3 + 5 unequal charges on the sphere S³ with the Coulomb repulsion 1/r

8 classical particles lie on the unit sphere in ℝ⁴: 3 of kind A with charge q = 1 and 5 of kind B with charge q = 10. A pair at chord distance r has the energy qq′ times 1/r. Enclose the lowest total energy E₀.

Bounds are rounded outwards (lower ones down, upper ones up). Unless stated otherwise, gaps come from the printed bounds.

With t = x·y = 1 − r²/2, two unit charges have f(t) = 1/(2 − 2t)^(1/2). The zonal polynomials of S³ are P₁ = t, P₂ = (4t² − 1)/3, P₃ = 2t³ − t, P₄ = (16t⁴ − 12t² + 1)/5, … By the addition theorem, Σ_ij z_i z_j P_k(t_ij) ≥ 0 for any weights z.

First take z = q. Then any h = Σ c_k P_k ≤ f with c₁, c₂, … ≥ 0 gives E₀ ≥ [2809c₀ − 503h(1)]/2, as Σq = 53 and Σq² = 503. That is the Delsarte–Yudin problem for M = 2809/503 ≈ 5.584 equal particles. If their low multipoles vanished, a particle's partners would have Σ t^j = M⟨t^j⟩ − 1, with the uniform average ⟨t^j⟩, that is −1, 0.3961, −1, … The best h of degree m touches f at the nodes t of their Gauss or Radau rule, with weights w, and proves 251.5 Σ w f. The table uses the unrounded t and w.
m | t (w) | f(t) | lower bound
1 | −0.218 (4.58) | 0.6407 | 738.69
2 | −1 (0.27), −0.168 (4.31) | 0.5000, 0.6541 | 743.61

A single h touches f at the same t for all pairs, whatever their charges. Instead give pairs of the kinds a and b their own h_ab = c_ab + Σ G_k[a, b] P_k ≤ f. If the matrices G_k are positive semidefinite, each multipole term T_k = ½ Σ_ij q_i q_j G_k[a_i, a_j] P_k(t_ij) is nonnegative, and E is a constant plus Σ_pairs qq′(f − h_ab) + Σ T_k. A certificate of degree 2, checked in interval arithmetic, is
h_AA = 0.73207 + 0.5334 P₁ + 0.2969 P₂
h_AB = 0.75219 + 0.4041 P₁ + 0.1519 P₂
h_BB = 0.72839 + 0.3062 P₁ + 0.0778 P₂
The G_k pass an exact positivity test, with determinants 3.0×10⁻⁵, 2.5×10⁻⁵. The constant is qq′c_ab for each pair, less ½q² Σ_k G_k[a, a] for each particle:
E₀ ≥ 3 × 0.73207 + 150 × 0.75219 + 1000 × 0.72839 − 1.5 × 0.8303 − 250 × 0.384 = 746.16926.

Semidefinite programs give the best certificates. The middle columns are the dual optimum's nearest shell with at least 0.05 partners, as t (partners), and are uncertified.
degree | A around A | A around B | B around B | lower bound | seconds
1 | 0.142 (2) | −0.034 (3) | −0.247 (4) | 739.90 | 0.05
2 | 0.464 (2) | 0.182 (2.41) | −0.237 (3.96) | 746.227 | 0.08
3 | 0.589 (1.44) | 0.179 (2.44) | −0.236 (3.95) | 746.364 | 0.1
6 | 0.567 (0.97) | 0.195 (2.42) | −0.239 (3.96) | 746.406 | 0.2
12 | 0.567 (0.97) | 0.195 (2.42) | −0.239 (3.96) | 746.406 | 0.5

The best of 800 numerical descents has its nearest pairs in these ranges (up to four in a row).
pairs | t (partners) | energy of all such pairs
A around A | −0.21 (2) | 1.929
A around B | 0.25 to 0.21 (2.4), −1 (0.6) | 111.739
B around B | −0.21 to −0.25 (3.6), −0.34 (0.4) | 633.079
So 746.406 ≤ E₀ ≤ 746.747. Relative to the correlation energy (the 232.0 saved over random positions), the gap is 1.4% with a single h of degree 2, and with matrices 3.0% at degree 1, 0.22% at 2, 0.17% at 3, 0.15% at 6 and 0.15% at 12.

From unrounded values, the last gap comes from T₃ (30%), f − h on BB pairs (21%), T₂ (18%), T₄ (16%) and other terms, each no larger (15% in all). In the degree-12 certificate, the top eigenvectors of G₁, G₂, …, times the charges, weight a B 7.53, 4.69, 0.57, −0.64 times as much as an A, against the charge ratio 10.